Bazley's bounds for two particles in a three-dimensional trap, with dipolar repulsion

Two particles in ℝ³ have H = ½(p₁² + p₂² + r₁² + r₂²) + V in oscillator units, with V = 5/r³ at distance r. E is the second level with relative angular momentum 3 (as for polarized fermions) and an unexcited centre of mass.

Bounds are rounded outwards (lower ones down, upper ones up). Gaps and other percentages come from the printed numbers.

Write the state as f(r) times the free r³ exp(−r²/4). On f, H = 6 + K + V, and means ⟨…⟩ have the weight r⁸ exp(−r²/2). Here Krᵏ = k rᵏ − k(k + 7) rᵏ⁻², so Kr² = −18 + 2r² and Kr⁴ = −44r² + 4r⁴. ⟨Krᵏ⟩ = 0 and ⟨r⟩ = μ = (128/35)√(2/π) ≈ 2.917978 give ⟨r⁻³⟩ = (1/48)μ, ⟨r⁻¹⟩ = (1/8)μ, ⟨r²⟩ = 9, ⟨r³⟩ = 10μ, ⟨r⁴⟩ = 99, ⟨r⁵⟩ = 120μ, ⟨r⁶⟩ = 1287, ⟨r⁷⟩ = 1680μ, ⟨r⁸⟩ = 19305, ⟨r⁹⟩ = 26880μ and ⟨r¹¹⟩ = 483840μ.

K has eigenfunctions f₀ = 1, f₁ = 1 − (1/9)r² and f₂ = 1 − (2/9)r² + (1/99)r⁴, at 0, 2 and 4, and ⟨f₁²⟩ = ⟨1 − (2/9)r² + (1/81)r⁴⟩ = 1 − 2 + 11/9 = 2/9 and ⟨f₂²⟩ = ⟨1 − (4/9)r² + (62/891)r⁴ − (4/891)r⁶ + (1/9801)r⁸⟩ = 1 − 4 + 62/9 − 52/9 + 65/33 = 8/99. If P projects on the first n, Schwarz's inequality gives Bazley's V ≥ P(PV⁻¹P)⁻¹P. K plus this smaller operator is an n × n matrix with all other levels untouched, so its levels are lower bounds. V⁻¹ = r³/5 needs
⟨f₀|r³|f₀⟩ = ⟨r³⟩ = 10μ
⟨f₀|r³|f₁⟩ = ⟨r³ − (1/9)r⁵⟩ = 10μ − (40/3)μ = −(10/3)μ
⟨f₁|r³|f₁⟩ = ⟨r³ − (2/9)r⁵ + (1/81)r⁷⟩ = 10μ − (80/3)μ + (560/27)μ = (110/27)μ
⟨f₀|r³|f₂⟩ = ⟨r³ − (2/9)r⁵ + (1/99)r⁷⟩ = 10μ − (80/3)μ + (560/33)μ = (10/33)μ
⟨f₁|r³|f₂⟩ = ⟨r³ − (1/3)r⁵ + (31/891)r⁷ − (1/891)r⁹⟩ = 10μ − 40μ + (17360/297)μ − (8960/297)μ = −(170/99)μ
⟨f₂|r³|f₂⟩ = ⟨r³ − (4/9)r⁵ + (62/891)r⁷ − (4/891)r⁹ + (1/9801)r¹¹⟩ = 10μ − (160/3)μ + (34720/297)μ − (35840/297)μ + (17920/363)μ = (7390/3267)μ.
Normalized, V⁻¹ ≈ [[5.836, −4.127, 0.6221], [−4.127, 10.70, −7.478], [0.6221, −7.478, 16.34]], which is inverted before rounding.
For n = 2, inverting and adding K gives [[0.2356, 0.0909], [0.0909, 2.1285]], with second eigenvalue 1.18205 + √(0.94645² + 0.0909²) ≈ 2.133 < 4, so E − 6 ≥ 2.132.
For n = 3, inverting and adding K gives [[0.264, 0.140, 0.054], [0.140, 2.211, 0.091], [0.054, 0.091, 4.101]], with second eigenvalue 2.216 < 6, so E − 6 ≥ 2.216.

From above, ⟨1/r³ − (1/9)/r⟩ = (1/48)μ − (1/72)μ = (1/144)μ and ⟨1/r³ − (2/9)/r + (1/81)r⟩ = (1/48)μ − (1/36)μ + (1/81)μ = (7/1296)μ give the Ritz matrix [[0.304, 0.215], [0.215, 2.355]], with second eigenvalue 1.3295 + √(1.0255² + 0.215²) ≈ 2.377. Here are the bounds on E − 6, with gaps relative to V's shift of this level, about 0.312.
n | lower | upper | gap
2 | 2.132 | 2.377 | 79%
3 | 2.216 | 2.330 | 37%
4 | 2.258 | 2.320 | 20%
8 | 2.3035 | 2.3131 | 3.1%
16 | 2.31127 | 2.31222 | 0.30%
32 | 2.312077 | 2.312136 | 0.019%
The last step divides the gap by 0.30/0.019 ≈ 16, and 91% of the rest is the lower bound's, measured from the middle of the final enclosure. Inner projections and Rayleigh–Ritz on 16 powers of r, odd ones included (0.099 s), give 2.312130838 ≤ E − 6 ≤ 2.312130879. Altogether 8.312130838 ≤ E ≤ 8.312130879.